Critical couplings of the screened Coulomb potential of a 1s cloud in two dimensions, from Birman–Schwinger traces

In the continuum in two dimensions, H = −∇² − g v(r) (ħ = 1, mass ½), with v(r) = (1 + 1/r)e^(−2r). Bound states with |m| = 1 appear at couplings g₁ < g₂ < …. Bound the first two from the sums Tₙ = Σⱼ gⱼ⁻ⁿ, then repeat for |m| = 2 and for |m| = 3.

Bounds are rounded outwards (lower ones down, upper ones up). Percentages come from the printed numbers.

At zero energy the radial function is r f, with f″ + 3f′/r = −g v f and f(0) = 1. It decays when the Jost function D(g) = f(∞) vanishes. Expanding f = Σ(−g)ⁿfₙ gives f₀ = 1 and fₙ₊₁(r) = ∫₀^r s v(s) [1 − (s/r)²] fₙ(s) ds/2, and these nested integrals were enclosed with piecewise Taylor polynomials in 0.5 s. With D = Σ(−g)ⁿdₙ:

d₁ = ∫ r v dr/2 = 3/8 = 0.375
d₂ ≈ 0.05361675, d₃ ≈ 0.004115411, d₄ ≈ 0.0001979371, d₅ ≈ 6.533465×10⁻⁶, d₆ ≈ 1.572486×10⁻⁷

Decimals are shown rounded, and later steps use unrounded values. D is the determinant Π(1 − g/gⱼ) of a positive kernel, so T₁ = d₁, T₂ = d₁T₁ − 2d₂, and so on by Newton's identities:

T₂ ≈ 0.14062500 − 0.10723349 ≈ 0.03339151
T₃ ≈ 0.012521815 − 0.020106280 + 0.012346232 ≈ 0.004761767
T₄ ≈ 0.0017856625 − 0.0017903439 + 0.0015432790 − 0.0007917483 ≈ 0.0007468493
T₅ ≈ 0.0001206187, T₆ ≈ 0.00001968216

Positivity means Tₙ^(−1/n) < g₁ < Tₙ₋₁/Tₙ. By Bonferroni's inequalities, the first zero of D cut off at order n is a lower bound for odd n and an upper one for even n. A validated node count gives 6.08992 < g₁ < 6.08993, and brackets give each printed bound's relative error, from the middle of that interval.

n | Tₙ^(−1/n) | Tₙ₋₁/Tₙ | zero at order n
1 | 2.66 (56%) | none | 2.66 (56%)
2 | 5.47 (10%) | 11.24 (85%) | none
3 | 5.94 (2.5%) | 7.02 (15%) | 4.66 (23%)
4 | 6.049 (0.67%) | 6.38 (4.8%) | none
5 | 6.077 (0.21%) | 6.20 (1.8%) | 5.93 (2.6%)
6 | 6.0858 (0.068%) | 6.129 (0.64%) | 6.112 (0.36%)

Four traces also define a 2×2 Ritz problem, (T₁ − gT₂)(T₃ − gT₄) = (T₂ − gT₃)², or g² − 53.47434g + 296.2322 = 0. Its roots G₁ ≈ 6.2764 and G₂ ≈ 47.198 give g₁ ≤ 6.28, 1.5 times closer than T₃/T₄, and g₂ ≤ 47.2. Taking G₂⁻⁴ ≈ 2.02×10⁻⁷ out of T₄ raises that trace's bound from 6.04911 to g₁ ≥ 6.04952, which removes 1.0% of its error. Taking G₁⁻² ≈ 0.025385 out of T₂ gives g₂ ≥ 11.1, which is 28% below the node count's g₂ ≈ 15.330.

For |m| = 2, the kernel is [1 − (s/r)⁴]/4:
d₁ = ∫ r v dr/4 = 3/16 = 0.1875
d₂ ≈ 0.01533286, d₃ ≈ 0.0007391914, d₄ ≈ 0.00002391154
T₂ ≈ 0.035156250 − 0.030665721 ≈ 0.004490529
T₃ ≈ 0.0008419742 − 0.0028749113 + 0.0022175741 ≈ 0.0001846370
T₄ ≈ 0.000034619429 − 0.000068852656 + 0.000138598380 − 0.000095646171 ≈ 8.718982×10⁻⁶
Then g² − 159.1635g + 2855.486 = 0, so 18.40 ≤ g₁ ≤ 20.7 and, from T₃, 24.2 ≤ g₂ ≤ 139.

For |m| = 3, the kernel is [1 − (s/r)⁶]/6:
d₁ = ∫ r v dr/6 = 1/8 = 0.125
d₂ ≈ 0.007135689, d₃ ≈ 0.0002494775, d₄ ≈ 6.041658×10⁻⁶
T₂ ≈ 0.015625000 − 0.014271378 ≈ 0.001353622
T₃ ≈ 0.00016920280 − 0.00089196110 + 0.00074843236 ≈ 0.00002567406
T₄ ≈ 3.2092570×10⁻⁶ − 9.6590282×10⁻⁶ + 0.0000311846815 − 0.0000241666335 ≈ 5.682768×10⁻⁷
Then g² − 329.6081g + 12509.32 = 0, so 36.4 ≤ g₁ ≤ 43.8 and, from T₄, 42.8 ≤ g₂ ≤ 286.

In these two cases node counts give g₁ ≈ 18.958 and 38.621, and g₂ ≈ 33.465 and 58.368, so g₂/g₁ goes from 2.52 to 1.77 and 1.51. Bargmann's 1/T₁ now falls short of g₁ by 72% and 79%, and T₂^(−1/2) by 21% and 30%. These intervals don't order the second |m| = 1 level and the first |m| = 3 level, which the node count puts at g ≈ 15.330 and 38.621.